The hyperfine ground state of a quantum dot with 379 nuclei

A spin 1/2, S₁, has H = Σ A S₁·I (model values, MHz) with 1 × ⁷¹Ga (I = 3/2, A = 60), 4 × ¹¹⁵In (I = 9/2, A = 50), 24 × ¹¹⁵In (I = 9/2, A = 40), 50 × ¹¹⁵In (I = 9/2, A = 30), 50 × ⁷¹Ga (I = 3/2, A = 15), 50 × ⁷⁵As (I = 3/2, A = 8), 100 × ²⁷Al (I = 5/2, A = 5) and 100 × ²⁷Al (I = 5/2, A = 4). Bound the lowest energy E₀.

Bounds are rounded outwards (lower ones down, upper ones up), term by term in the sums for δ and for the coupled state. Errors come from the printed bounds.

E₀ is at least the sum of the minima of H's parts, and for spins a ≤ b a dot product lies between −a(b+1) and ab. Nucleus by nucleus, E₀ ≥ −60×(1/2)×(3/2 + 1) − 4×50×(1/2)×(9/2 + 1) − 24×40×(1/2)×(9/2 + 1) − 50×30×(1/2)×(9/2 + 1) − 50×15×(1/2)×(3/2 + 1) − 50×8×(1/2)×(3/2 + 1) − 100×5×(1/2)×(5/2 + 1) − 100×4×(1/2)×(5/2 + 1) = −10402.5.

Call the groups' total spins S₂ to S₉. A star of bonds has no sign problem, so by Perron–Frobenius the ground state has each at its largest size, K = 3/2 for S₂, 4×9/2 = 18 for S₃, 24×9/2 = 108 for S₄, 50×9/2 = 225 for S₅, 50×3/2 = 75 for S₆, 50×3/2 = 75 for S₇, 100×5/2 = 250 for S₈ and 100×5/2 = 250 for S₉. Lieb–Mattis gives its total spin, S = |3/2 + 18 + 108 + 225 + 75 + 75 + 250 + 250 − 1/2| = 1002. The collinear state gives E₀ ≤ −(1/2)×(60×3/2 + 50×18 + 40×108 + 30×225 + 15×75 + 8×75 + 5×250 + 4×250) = −8017.5, and group by group E₀ ≥ −60×(1/2)×(3/2 + 1) − 50×(1/2)×(18 + 1) − 40×(1/2)×(108 + 1) − 30×(1/2)×(225 + 1) − 15×(1/2)×(75 + 1) − 8×(1/2)×(75 + 1) − 5×(1/2)×(250 + 1) − 4×(1/2)×(250 + 1) = −8123.5.

Slice the couplings into nested layers, each with one coupling to a sum of spins S(…):
  10 S₁·S₂ ≥ −10×(1/2)×(3/2 + 1) = −12.5
  10 S₁·S(2,3) ≥ −10×(1/2)×(39/2 + 1) = −102.5
  10 S₁·S(2,3,4) ≥ −10×(1/2)×(255/2 + 1) = −642.5
  15 S₁·S(2,3,4,5) ≥ −15×(1/2)×(705/2 + 1) = −2651.25
  7 S₁·S(2…6) ≥ −7×(1/2)×(855/2 + 1) = −1499.75
  3 S₁·S(2…7) ≥ −3×(1/2)×(1005/2 + 1) = −755.25
  S₁·S(2…8) ≥ −1×(1/2)×(1505/2 + 1) = −376.75
  4 S₁·S(2…9) ≥ −4×(1/2)×(2005/2 + 1) = −2007
So E₀ ≥ −8047.5.

For spin 1/2 and A > 0 the ground state has every group up and the central spin down, mixed with single flip-flops. Its energy is −ΣAK/2 − δ, where the secular equation reads δ = Σ A²K/(2ΣAK + 2δ − A). Here 2ΣAK = 32070 and A²K = 60²×3/2 = 5400, 50²×18 = 45000, 40²×108 = 172800, 30²×225 = 202500, 15²×75 = 16875, 8²×75 = 4800, 5²×250 = 6250, 4²×250 = 4000. The right side falls with δ, so upper and lower bounds alternate, starting from half the largest A:
  δ ≤ 30 gives δ ≥ 5400/32070 + 45000/32080 + 172800/32090 + 202500/32100 + 16875/32115 + 4800/32122 + 6250/32125 + 4000/32126 ≥ 0.16 + 1.4 + 5.38 + 6.3 + 0.52 + 0.14 + 0.19 + 0.12 = 14.21
  δ ≥ 14.21 gives δ ≤ 5400/32038.42 + 45000/32048.42 + 172800/32058.42 + 202500/32068.42 + 16875/32083.42 + 4800/32090.42 + 6250/32093.42 + 4000/32094.42 ≤ 0.17 + 1.41 + 5.4 + 6.32 + 0.53 + 0.15 + 0.2 + 0.13 = 14.31
So E₀ ≥ −(32070/4 + 14.31) = −8031.81, and E₀ ≤ −8031.71.

From above, couple spins of sizes a and b to c (a ⊗ b → c), step by step. In a coupled state Sᵢ acts as gᵢS(X) (projection theorem), with g = 1 at first. Joining X to Y adds the energy G times the product S(X)·S(Y), where G = Σ A gᵢgⱼ over the bonds between them:
  Align S(2…6) to 855/2: g = 1/285 for spin 3/2, 4/95 for spin 18, 10/57 for spin 75, 24/95 for spin 108 and 10/19 for spin 225.
  Align S(7,8,9) to 575: g = 3/23 for spin 75 and 10/23 for spin 250.
  S₁ with S(2…6), 1/2 ⊗ 855/2 → 427: product (182756 − 0.75 − 183183.75)/2 = −214.25, G = 60×(1/285) + 50×(4/95) + 40×(24/95) + 30×(10/19) + 15×(10/57) = 586/19, energy < −6607.9; g scales by (0.75 − 214.25)/182756 = −1/856 and 857/856.
  S(1…6) with S(7,8,9), 427 ⊗ 575 → 1002: product (1005006 − 182756 − 331200)/2 = 245525, G = 8×(−1/856)×(3/23) + 5×(−1/856)×(10/23) + 4×(−1/856)×(10/23) = −57/9844, energy < −1421.6.
So E₀ ≤ −6607.9 − 1421.6 = −8029.5, with S = 1002.

Diagonalizing 9 states certifies −8031.773 ≤ E₀ ≤ −8031.772 MHz. Measured from the upper end, and relative to the 14.272 that it gains below the collinear state, the errors are 16611% for nuclei, 643% for groups, 110% for layers, 0.27% for δ's lower bound on E₀ and 16% for the coupled state. At total Sᶻ = 1002, ⟨Sᶻ⟩ ≈ −0.499 for S₁, 1.500 for S₂, 18.000 for S₃, 108.000 for S₄, 225.000 for S₅, 75.000 for S₆, 75.000 for S₇, 250.000 for S₈ and 250.000 for S₉, which add up to it apart from rounding.